Bounds on the addition energy of a 12-site piece of the triangular lattice in the Hubbard model

The sites, with one orbital each, lie on a triangular grid:

   1
 2   3   4       5
   6       7   8   9
    10  11
      12

The 16 nearest-neighbour bonds are 1–2–3–4, 7–8–9, 10–11–12, 1–3, 2–6, 3–6, 4–7, 5–8, 5–9, 6–10, 7–11 and 10–12. The Hamiltonian is H = −t Σ hᵢⱼ + U Σ nᵢ↑nᵢ↓, where hᵢⱼ = Σσ (c†ᵢσ cⱼσ + h.c.) hops along a bond. Here t = −1 and U = 12, so energies are in units of |t|.

E(N) is the lowest energy of this finite lattice model with N electrons and any spin. We bound Δ = E(11) + E(9) − 2E(10).

Bounds are rounded outwards (lower ones down, upper ones up). Differences and percentages come from the printed numbers.

The one-electron levels are −2.2219, −1.7667, −1.3529, −1 (three times), −0.2023, 0.1800, 1.1539, 2.0201, 2.3132 and 2.8766, so 10 free electrons leave an open shell, with four in the three orbitals at −1.

energy | N = 9 | N = 10 | N = 11 | second difference
free electrons | −13.6830 | −14.6830 | −15.6830 | 0.0000
least interaction energy | 0 | 0 | 0 | 0
best determinant found (upper bounds) | −7.387 | −5.746 | −4.071 | 0.034
Lanczos vector (upper bounds) | −8.259 | −6.821 | −5.021 | 0.362

The Lanczos vectors have spins 3/2, 0 and 1/2. To prove Δ > 0, lower bounds on E(9) and E(11) must add up to more than 2×(−6.821) = −13.642. For each N we minimize ⟨H⟩ over moments for which ⟨A†B⟩ is a positive semidefinite matrix and ⟨A†(Σnᵢ − N)⟩ = 0, averaging over the symmetry (5↔9), and verify the dual solution in interval arithmetic. For N = 9 and 11 every multiplet has a member with total Sᶻ = ½, so that is fixed too. Rung 0 draws A and B from 1, cᵢσ, nᵢ, nᵢ↑nᵢ↓, cᵢ↑cᵢ↓ and the spins Sᵢ, and each later rung adds a family, all together with adjoints, spin-rotated images and i ↔ j.

rung | added | most moments | seconds | E(9) ≥ | E(10) ≥ | E(11) ≥ | Δ ≥ | Δ ≤
0 | – | 758 | 0.6 | −13.666 | −14.666 | −15.657 | −15.681 | 16.052
1 | nᵢ↓cᵢ↑ on the 12 sites | 1092 | 1.3 | −11.055 | −10.084 | −7.849 | −5.262 | 6.888
2 | Sᶻᵢcⱼ↑ + S⁻ᵢcⱼ↓ on the 16 bonds | 2927 | 20 | −9.101 | −7.914 | −6.154 | −1.613 | 2.548

No rung decides the sign of Δ, which the trial states put at 0.362. The last brackets on the three energies are 0.842, 1.093 and 1.133 wide, which makes that on Δ 4.161 wide, or 1149% of the trial states' |Δ|.

Rung 2 gives these bounds when it is told less about the sector.

rung 2 with | E(9) ≥ | E(10) ≥ | E(11) ≥ | Δ ≥ | Δ ≤
no condition on Sᶻ | −9.109 | −7.914 | −6.166 | −1.633 | 2.548
only ⟨Σnᵢ⟩ = N | −9.109 | −7.914 | −6.166 | −1.633 | 2.548

These are some of the last rung's uncertified moments, with the symmetry-averaged trial states' in brackets.

moment | N = 9 | N = 10 | N = 11
⟨n₁⟩ | 0.804 (0.800) | 0.872 (0.836) | 0.934 (0.932)
⟨n₂⟩ | 0.757 (0.739) | 0.828 (0.768) | 0.895 (0.876)
⟨n₃⟩ | 0.731 (0.727) | 0.803 (0.756) | 0.878 (0.868)
⟨n₄⟩ | 0.787 (0.862) | 0.876 (0.873) | 0.927 (0.942)
⟨n₅⟩ | 0.754 (0.727) | 0.858 (0.866) | 0.957 (1.001)
⟨n₆⟩ | 0.751 (0.786) | 0.813 (0.815) | 0.885 (0.823)
⟨n₇⟩ | 0.723 (0.783) | 0.804 (0.796) | 0.891 (0.934)
Σ⟨nᵢ↑nᵢ↓⟩ | 0.078 (0.090) | 0.121 (0.138) | 0.186 (0.187)

Around other electron numbers, rung 2 gives:

N | E(N) ≥ | E(N) ≤ | Δ ≥ | trial Δ | Δ ≤
6 | −8.912 | −8.589 | – | – | –
7 | −9.596 | −8.909 | −0.777 | 0.313 | 1.687
8 | −9.683 | −8.916 | −0.865 | 0.664 | 2.198
9 | −9.101 | −8.259 | −1.079 | 0.781 | 2.465
10 | −7.914 | −6.821 | −1.613 | 0.362 | 2.548
11 | −6.154 | −5.021 | −1.305 | 0.296 | 2.562
12 | −3.433 | −2.925 | 5.425 | 7.474 | 8.490
13 | 5.729 | 6.645 | −1.140 | 0.221 | 2.053
14 | 15.583 | 16.436 | – | – | –